Ising model on the checkerboard lattice, with J₁, J₂, J₃, W and h

The infinite checkerboard lattice consists of the integer points (x, y) with x + y odd, with metric R² = x² + y². Only symmetries that also keep the grid of points with x and y both even count. Each site has a spin σ = ±1, and H = Σ J σᵢσⱼ + Σ W σᵢσⱼσₖ − Σ h σᵢ, counting each pair once, with couplings labelled by symmetry class. W acts on every image of the straight row (0,−1), (1,0), (2,1) (2 per site).

class | R² | example | pairs per site
1 | 2 | (1,0) to (0,1) | 2
2 | 4 | (−1,0) to (1,0) | 1
3 | 8 | (−1,0) to (1,2) | 2

Bound the ground-state energy per site, E₀, for (J₁, J₂, J₃, W, h) = (4, 1, 2, −1, 5), (3, 1, 1, −1, 1), (3, 2, −3, 1, 17), (4, 1, 1, 1, 5) and (20, 20, −4, −10, 33).

With spatial averages M = ⟨σ⟩, C = ⟨σᵢσⱼ⟩ and T = ⟨σᵢσⱼσₖ⟩, the energy per site is E = 2J₁C₁ + J₂C₂ + 2J₃C₃ + 2WT − hM. An inequality that holds in every state of a small cluster can be averaged over all the cluster's symmetry images. That makes it a linear constraint on these moments in any configuration, periodic or not. Below, a, b, c, … are the values on a cluster's sites, in order, and brackets give the classes of their pairs. Each step adds a constraint that the last optimum violates, and minimizes E again. The steps were picked from a wider search, with the final certificate known.

For (4, 1, 2, −1, 5), E = −5M + 8C₁ + C₂ + 4C₃ − 2T. Term by term, E ≥ −20 at the moments (M, C₁, C₂, C₃, T) = (1, −1, −1, −1, 1).
On the pair a (−1,0), b (1,2) [in class 3], L₁ = ⟨(1−a)(1−b)⟩ = 1 − 2M + C₃ ≥ 0. It was −2 at the last optimum; now linear programming gives E ≥ −15 at (0, −1, −1, −1, 1).
On the straight row a (0,−1), b (1,0), c (2,1) [ab, bc in class 1; ac in 3], ⟨(a+b+c)²⟩ = 3 + 4C₁ + 2C₃ ≥ 1, as the sum is odd, so L₂ = 1 + 2C₁ + C₃ ≥ 0. It was −2; now E ≥ −12 at (1, −1, −1, 1, 1).
On (1,0), (0,1) [in class 1], L₃ = ⟨(1−a)(1−b)⟩ = 1 − 2M + C₁ ≥ 0. It was −2; now E ≥ −26/3 at (1/3, −1/3, −1, −1/3, 1).
On (−1,0), (1,0), (0,1) [ac, bc in 1; ab in 2], (a+b+c)² ≥ 1 gives L₄ = 1 + 2C₁ + C₂ ≥ 0. It was −2/3; now E ≥ −8 at (1/3, −1/3, −1/3, −1/3, 1).
On (0,−1), (1,0), (2,1) [ab, bc in 1; ac in 3; abc in T], L₅ = ⟨(1−a)(1−b)(1−c)⟩ = 1 − 3M + 2C₁ + C₃ − T ≥ 0. It was −2; now E ≥ −16/3 at (−1/3, 0, −1, −1, 1).
On (−1,0), (1,0) [in class 2], L₆ = ⟨(1+a)(1+b)⟩ = 1 + 2M + C₂ ≥ 0. It was −2/3; now E ≥ −5 at (0, 0, −1, −1, 0).
The certificate is E + 5 = 2L₂ + 2L₅ + (1/2)L₆ + (1/2)(1 + C₂), in which no term is negative. From above, a search of periodic cells suggests σ = −1 only at (1,0), (0,1), (2,1), (1,2), with periods (4,0), (0,4) (8-site 2×2 cell). Per cell 8 of 16, 8 of 8 and 16 of 16 pairs are antiparallel, which matches the optimum, so E₀ = −5.
Relative to the ordering energy (a uniformly random configuration’s energy minus this one’s), 5, the gap went 300%, 200%, 140%, 73%, 60%, 6.7%, 0, and dropping one constraint reopens it to 60% (L₂), 60% (L₅) or 6.7% (L₆). For general couplings the multipliers are 2J₃ + 2W on L₂, J₁ − 2J₃ on L₄, −2W on L₅, (−6W − h)/2 on L₆ and (2J₂ + 4J₃ + 6W + h − 2J₁)/2 on (1 + C₂). Varying h alone, the proof holds for 4 ≤ h ≤ 6.

For (3, 1, 1, −1, 1), E = −M + 6C₁ + C₂ + 2C₃ − 2T. With L₁ to L₆, E ≥ −14/3 at (−1/3, −1, 1, 1, 1).
On the sites of L₃, L₇ = ⟨(1+a)(1+b)⟩ = 1 + 2M + C₁ ≥ 0. It was −2/3, but (−1/3, −1/3, −1/3, −1/3, 1) still reaches −14/3.
On the square a (0,−1), b (−1,0), c (1,0), d (0,1) [ab, ac, bd, cd in 1; ad, bc in 2], ⟨(a+b+c+d+1)²⟩ = 5 + 8M + 8C₁ + 4C₂ ≥ 1, so L₈ = 1 + 2M + 2C₁ + C₂ ≥ 0. It was −2/3; now E ≥ −4 at (−1/3, −1/3, 1/3, −1/3, 1).
The certificate is E + 4 = L₂ + L₅ + L₈ + (1 − T). Take σ = +1 only where y ≡ 0 mod 3 (6-site cell). Per cell 8 of 12, 2 of 6 and 8 of 12 pairs are antiparallel, which matches the optimum, so E₀ = −4.
Relative to the ordering energy, 4, the gap went 17%, 17%, 0, and dropping one constraint reopens it to 7.1% (L₂), 33% (L₅) or 17% (L₈). For general couplings the multipliers are (2J₂ + 14J₃ − 4J₁ − h)/3 on L₂, (4J₁ − 2J₂ − 8J₃ + h)/3 on L₅, 2J₁ − 2J₂ − 4J₃ on L₇, J₂ on L₈ and (2J₂ + 8J₃ − 4J₁ − 6W − h)/3 on (1 − T). Varying J₂ alone, the proof holds for 0 ≤ J₂ ≤ 1.

For (3, 2, −3, 1, 17), E = −17M + 6C₁ + 2C₂ − 6C₃ + 2T. With L₁ to L₈, E ≥ −21 at (1, 1, −1, 1, −1).
On the sites of L₆, L₉ = ⟨(1−a)(1−b)⟩ = 1 − 2M + C₂ ≥ 0. It was −2; now E ≥ −17 at (1, 1, 1, 1, −1).
On (0,−1), (1,0), (2,1) [ac in class 3; abc in T], ⟨(1−a)(1−b)(1+c) + (1+a)(1−b)(1−c)⟩ = 2 − 2M − 2C₃ + 2T, so L₁₀ = 1 − M − C₃ + T ≥ 0. It was −2; now E ≥ −41/3 at (1/3, −1/3, −1/3, 1, 1/3).
On the sites of L₈, ⟨(a+b+c+d−1)²⟩ = 5 − 8M + 8C₁ + 4C₂ ≥ 1, so L₁₁ = 1 − 2M + 2C₁ + C₂ ≥ 0. It was −2/3; now E ≥ −27/2 at (1/2, 0, 0, 1, 1/2).
The certificate is E + 27/2 = (11/2)L₃ + (7/4)L₉ + 2L₁₀ + (1/4)L₁₁ + 4(1 − C₃). Take σ = −1 only at (1,0), with periods (2,2), (2,−2) (4-site √2×√2 cell). Per cell 4 of 8, 2 of 4 and 0 of 8 pairs are antiparallel, which matches the optimum, so E₀ = −27/2.
Relative to the ordering energy, 27/2, the gap went 56%, 26%, 1.2%, 0, and dropping one constraint reopens it to 26% (L₉), 26% (L₁₀) or 1.2% (L₁₁). Dropping just L₃ costs nothing. The simpler choice of σ = +1 everywhere has moments (1, 1, 1, 1, 1), so the certificate's nonzero term is L₁₁ = 2, and it lies (1/4)·2 = 1/2 above the lower bound.

For (4, 1, 1, 1, 5), E = −5M + 8C₁ + C₂ + 2C₃ + 2T. With L₁ to L₁₁, E ≥ −20/3 at (1/3, −1/3, 1/3, −1/3, −1).
The certificate is E + 20/3 = (7/3)L₂ + (4/3)L₃ + (1/3)L₁₀ + L₁₁ + (5/3)(1 + T). Take σ = −1 only where y ≡ 0 mod 3 (6-site cell). Per cell 8 of 12, 2 of 6 and 8 of 12 pairs are antiparallel, which matches the optimum, so E₀ = −20/3.
Relative to the ordering energy, 20/3, dropping one constraint reopens the gap to 35% (L₂), 5.0% (L₁₀) or 10% (L₁₁). Dropping just L₃ costs nothing. As C₂ = 1/3 − (2/3)L₂ − (2/3)L₃ − (2/3)L₁₀ + L₁₁ + (2/3)(1 + T), any configuration within ε of E₀ has 1/3 − 2ε ≤ C₂ ≤ 1/3 + ε.

For (20, 20, −4, −10, 33), E = −33M + 40C₁ + 20C₂ − 8C₃ − 20T. With L₁ to L₁₁, E ≥ −48 at (0, −1/2, 0, 1, 1).
On the sites of L₁₀, ⟨(1−a)(1+b)(1+c) + (1+a)(1+b)(1−c)⟩ = 2 + 2M − 2C₃ − 2T, so L₁₂ = 1 + M − C₃ − T ≥ 0. It was −1; now E ≥ −40 at (0, 0, −1, 0, 1).
On a (2,−1), b (−1,0), c (1,0), d (0,1), e (1,2), add these lines, whose means follow the arrows:
  −(b + c) → −2M
  ac − (bd + cd) → −C₁
  2bc → 2C₂
  ab − ae → 0, in a further class 4, with R² = 10
  −(acd + bde) → −2T
Over 2⁵ states the least sum is −3, so L₁₃ = 3 − 2M − C₁ + 2C₂ − 2T ≥ 0. It was −1; now E ≥ −268/7 at (0, −1/7, −5/7, 1/7, 6/7).
On a (0,−1), b (2,−1), c (−1,0), d (1,0), e (0,1), f (2,1), g (1,2), add:
  −(b + d + e + f + g) − 2(a + c) → −9M
  3(ac + bd) + 2(ad + ce + de + fg) + df + eg → 16C₁
  5cd + ae + bf → 7C₂
  −3cg → −3C₃
  ab + ef − 2dg → 0, in a further class 2′, with R² = 4
  3bc − cf − 2bg → 0, in class 4
  −adf − 3(bde + ceg) → −7T
Over 2⁷ states the least sum is −12, so L₁₄ = 12 − 9M + 16C₁ + 7C₂ − 3C₃ − 7T ≥ 0. It was −12/7; now E ≥ −109/3 at (1/3, 0, −1/3, 2/3, 2/3).
The certificate is E + 109/3 = (7/3)L₅ + (25/6)L₉ + 3L₁₁ + (29/6)L₁₂ + (11/6)L₁₄. Take σ = −1 only where 5x + y ≡ 1, 5 mod 12 (12-site cell). Per cell 12 of 24, 8 of 12 and 4 of 24 pairs are antiparallel, which matches the optimum, so E₀ = −109/3.
Relative to the ordering energy, 109/3, the gap went 32%, 10%, 5.4%, 0, and dropping one constraint reopens it to 5.1% (L₅), 1.3% (L₉), 1.1% (L₁₁), 3.8% (L₁₂) or 5.4% (L₁₄). The simpler choice of σ = −1 only at (1,0), with periods (2,2), (2,−2) (4-site √2×√2 cell) has moments (1/2, 0, 0, 1, 1/2), so the certificate's nonzero term is L₁₄ = 1, and it lies (11/6)·1 = 11/6 above the lower bound.

The searches whose results were kept took 0.7 s.